The 2pπ level of FH⁹⁺ at R = 1.2 bohr

An electron in ℝ³ has H = −½Δ − 9/r_A − 1/r_B in atomic units, with A and B fixed 1.2 apart. In ξ = (r_A+r_B)/1.2 and η = (r_B−r_A)/1.2, 2pπ has axial angular momentum m = 1, no node in ξ and no node in η. We enclose the 2pπ eigenvalue E.

Bounds are rounded outwards (lower ones down, upper ones up). Gaps and percentages come from the printed numbers, unless stated otherwise.

At R = 0 the level is the 2p state of charge 10, at −25/2. At large R, 2pπ becomes A's n = 2 parabolic state with n₁ = 0, n₂ = 0, at −81/8. The multipole series −81/8 − 1/R + 2/(27R³) estimates −10.9155, without proof.

With E = −(25/18)p², 2r_Ar_B(H−E) splits into
X = −∂(ξ²−1)∂ + 1/(ξ²−1) + p²(ξ²−1) − 12ξ on ξ > 1 and Y = −∂(1−η²)∂ + 1/(1−η²) + p²(1−η²) − 9.6η on |η| < 1.
Let α be X's lowest eigenvalue, and β Y's lowest. Both grow with p, and they cancel at the p of 2pπ. So any p and λ with α ≥ λ ≥ −β prove E ≥ −(25/18)p², and the reverse inequalities prove the reverse.

For a lower bound take p = 2.81 and λ = −3.08, and put ν = 12/2p = 600/281 and x = 5.62(ξ−1). Expand in Laguerre functions, f = √x e^(−x/2) Σ cₖLₖ⁽¹⁾(x), whose squared norms go as the binomials C(k+1,1). X is the diagonal 11.24(k+1) − ν(ν−1) − 12, plus D†D with D = x d/dx + x/2 − 319/281, minus 2.81/(x+11.24). D†D is a sum of squares that link neighbouring k. The last term is −1/4 plus more squares, since f²x/(x+11.24) is the minimum of (f−d)² + xd²/11.24 over a second series d with coefficients dₖ. Dropping the squares that reach k ≥ 2 can only lower X + 3.08. It leaves a diagonal tail ≥ 22.1 and this form, exact in the proof and rounded here:
−0.3540c₀² + 21.77c₁² + (0.6352c₀ + 2c₁)² + 0.25(c₀ − d₀)² + 0.5(c₁ − d₁)² + 0.04448(d₀ − d₁)².
Gaussian elimination, here and below on the exact form, gives the pivots 0.294 (d₀), 0.0873 (c₀), 0.521 (d₁), 7.78 (c₁). Each negative one counts an eigenvalue under λ, and with no negative pivot, α ≥ −3.08.

On series Σ (2l+1)uₗPₗ⁽¹⁾(η) of associated Legendre functions, Y − 3.08 has the form Σ C(l+1,2)[(2l+1)(l²+l−12.68)uₗ² + 9.6(l+2)(uₗ−uₗ₊₁)² + 7.8961(l+2)(l+3)(uₗ−uₗ₊₂)²/(2l+3)]. Dropping the squares that reach l ≥ 7 leaves a tail ≥ 43.32 and this symmetric 6×6 band matrix:
l | diagonal | to l+1 | to l+2 | pivot
1 | 15.71 | −28.8 | −18.95 | 15.7
2 | 111.5 | −115.2 | −67.68 | 58.7
3 | 551.5 | −288 | −157.9 | 146
4 | 1892 | −576 | −301.5 | 354
5 | 4600 | −1008 | – | 1162
6 | 9314 | – | – | 5874
With no negative pivot, β ≥ 3.08 and E ≥ −(25/18)(2.81)² ≥ −10.967.

For an upper bound keep every square, but set the coefficients with k ≥ 2 or l ≥ 7 to zero, which can only raise α and β. At p = 2.8, λ = −3.1 and ν = 15/7, X + 3.1 gives
−0.3990c₀² + 21.60c₁² + (0.6429c₀ + 2c₁)² + 2(−0.3571c₁)² + 0.25(c₀ − d₀)² + 0.5(c₁ − d₁)² + 0.04464(d₀ − d₁)² + 0.1339d₁²,
which is about −0.45 at (d₀, c₀, d₁, c₁) = (13, 15, 0, −1), so α < −3.1. Y − 3.1 gives Σ C(l+1,2)[(2l+1)(l²+l−12.7)uₗ² + 9.6(l+2)(uₗ−uₗ₊₁)² + 7.84(l+2)(l+3)(uₗ−uₗ₊₂)²/(2l+3)], which is about −1082 at (u₁, u₂, u₃, u₄, u₅, u₆) = (100, 44, 15, 4, 1, 0). So β < 3.1 and E < −10.888.

Keeping N Laguerre and L Legendre terms, and tuning p, gives these bounds on E. The spreads are the distances between the two bounds on α, and on β, at the true p.
N | L | α spread | β spread | lower | upper | gap/(−E) | time
0 | 0 | – | – | −35.1 | none | – | 6 ms
2 | 2 | 0.0007 | 9 | −25.9 | −9.4 | 151% | 10 ms
2 | 4 | 0.0007 | 1 | −12.1 | −10.8 | 12% | 9 ms
2 | 6 | 0.0007 | 0.01 | −10.9287 | −10.9192 | 0.087% | 7 ms
2 | 8 | 0.0007 | 2×10⁻⁵ | −10.92029 | −10.91965 | 0.0059% | 8 ms
3 | 8 | 9×10⁻⁶ | 2×10⁻⁵ | −10.919794 | −10.919764 | 0.00027% | 8 ms
4 | 10 | 2×10⁻⁷ | 2×10⁻⁸ | −10.91976657 | −10.91976632 | 2.3×10⁻⁶% | 7 ms
The first row, with no squares, solves 4p + 6/p − 36/p² = 19.85. With long cuts but one whole group of squares omitted, the bound is −18.5 without p²(1−η²) (69% too low), −15.2 without 9.6(1−η) (39% too low), −11.22 without D†D (2.7% too low) and −10.956 without the differences of the dₖ (0.33% too low). The estimate −10.9155 was 0.039% too high.

Uncertified, the eigenfunctions of X and Y for 2pπ have ⟨ξ⟩ = 1.392, ⟨ξ²⟩ = 2.014, ⟨η⟩ = 0.664 and ⟨η²⟩ = 0.496. So ⟨1/r_A⟩ = (5/3)(1.392 + 0.664)/(2.014 − 0.496) = 2.26, ⟨1/r_B⟩ = (5/3)(1.392 − 0.664)/(2.014 − 0.496) = 0.799. Their unrounded values give ⟨−½Δ⟩ = 10.2 and, by the virial theorem, dE/dR = 0.60.

Changing the number of ξ nodes from 0, cuts that reach a gap of 0.01% before rounding give:
level | ξ, η nodes | p | N | L | E
2pπ | 0, 0 | 2.8 | 3 | 7 | [−10.921, −10.919]
3pπ | 1, 0 | 1.9 | 4 | 6 | [−5.0371, −5.0366]
4pπ | 2, 0 | 1.4 | 5 | 6 | [−2.8974, −2.8972]
5pπ | 3, 0 | 1.2 | 7 | 6 | [−1.8811, −1.8810]
6pπ | 4, 0 | 0.97 | 11 | 5 | [−1.3194, −1.3192]
Written as −100/(2(n−δ)²), their midpoints have the quantum defects δ ≈ −0.140, −0.151, −0.154, −0.156 and −0.156.